Three polarized electrons on a sphere around a monopole

Three polarized electrons move on a continuous sphere of radius R = 0.5 bohr, pierced evenly by ten flux quanta (all Landau levels, no Zeeman term). In units of R and ħ²/mR², and with kinetic momenta π, H = Σ½πᵢ² + ΣV over three pairs, with V = 0.5/r along the chord r. E is the lowest level with L = 7.

Bounds are rounded outwards (lower ones down, upper ones up). Gaps come from the printed numbers.

Shells l = 5, 6, 7, 8, … have energies 2.5, 8.5, 15.5, 23.5, … This symmetry first occurs in the configuration (5)³, and has 1, 5, 5, 5, 2, 11, 5, … multiplets at kinetic energies 7.5, 13.5, 19.5, 20.5, 25.5, 26.5, 28.5, … So r ≤ 2 gives E ≥ 7.5 + 3 × 0.25 = 8.25.

In Legendre polynomials 1/r = ΣPₖ and r = 4/3 − (4/5)P₁ − (4/21)P₂ − (4/45)P₃ − (4/77)P₄ − … By exchange symmetry and angular momentum J, that state and the first of some other symmetries have these numbers of pairs.
pair | J | ⟨1/r⟩ = ⟨P₀⟩ + ⟨P₁⟩ + … | ⟨r⟩ | L = 7 | L = 8 | L = 5 | L = 3
(5)², antisymmetric | 1 | 1 − 29/36 + 27/52 − 24/91 + 4/39 + … = 1265/2394 | 2750/1449 | 0 | 0 | 26/55 | 0
(5)², antisymmetric | 3 | 1 − 2/3 + 44/169 − 129/8281 − 23/507 + … ≈ 0.55334 | 1.8201 | 85/143 | 133/143 | 672/715 | 4/11
(5)², antisymmetric | 5 | 1 − 5/12 − 55/676 + 180/1183 − 20/507 + … ≈ 0.60877 | 1.6710 | 14/13 | 2/13 | 15/26 | 25/13
(5)², antisymmetric | 7 | 1 − 1/18 − 99/338 + 24/1183 + 32/507 + … ≈ 0.72946 | 1.4286 | 931/2431 | 1875/2431 | 2/143 | 102/143
(5)², antisymmetric | 9 | 1 + 5/12 − 45/676 − 180/1183 − 12/169 + … ≈ 1.1080 | 1.0305 | 209/221 | 253/221 | 285/286 | 0
For L = 7, first order is 7.5 + 0.5 × (0.3289 + 0.6556 + 0.2794 + 1.0478), so E ≤ 8.656. Bazley's V ≥ Π(ΠV⁻¹Π)⁻¹Π, with Π projecting on this configuration, puts 1/⟨r⟩ for ⟨1/r⟩, giving 7.5 + 0.5 × (0.3266 + 0.6445 + 0.2681 + 0.9177) ≈ 8.578. The untouched levels start at 13.5, so E ≥ 8.578.

Projecting V + c on all products under a kinetic cut leaves the others above cut − 3c. For example 1/(V + 17.2) ≈ 0.0566 − 0.00145P₁ − 0.00135P₂ − 0.00126P₃ − … Against Rayleigh–Ritz there, relative to the Coulomb shift 1.15:
cut | multiplets | c | lower | upper | gap | time
19.5 | 6 | 3.6 | 8.6445 | 8.6511 | 0.57% | 30 ms
26.5 | 18 | 5.9 | 8.6474 | 8.6501 | 0.23% | 60 ms
33.5 | 40 | 8.2 | 8.6483 | 8.6498 | 0.13% | 0.13 s
43.5 | 84 | 11.6 | 8.64889 | 8.64955 | 0.057% | 0.42 s
60.5 | 188 | 17.2 | 8.64916 | 8.64948 | 0.028% | 21 s (with set-up for all rows)
At the last cut c = 0 would give 8.64665. Altogether 8.64916 ≤ E ≤ 8.64948. In the trial state's main configurations, the projected (and trial) state has weight 0.999 (0.999) in (5)³, and its pairs average P₁ ≈ −0.164 (−0.164), P₂ ≈ −0.041 (−0.041) and P₃ ≈ 0.004 (0.004).

The same method encloses those other symmetries' lowest levels.
symmetry | first in | first order | lowest level | against E
L = 8 | (5)³ | 7.5 + 0.5 × (0.5146 + 0.0937 + 0.5626 + 1.2684) ≈ 8.720 | [8.71229, 8.71290] | 0.06281 to 0.06374 above
L = 5 | (5)³ | 7.5 + 0.5 × (0.2498 + 0.5201 + 0.3512 + 0.0102 + 1.1041) ≈ 8.618 | [8.61105, 8.61167] | 0.03749 to 0.03843 below
L = 3 | (5)³ | 7.5 + 0.5 × (0.2012 + 1.1707 + 0.5203) ≈ 8.446 | [8.44556, 8.44557] | 0.20359 to 0.20392 below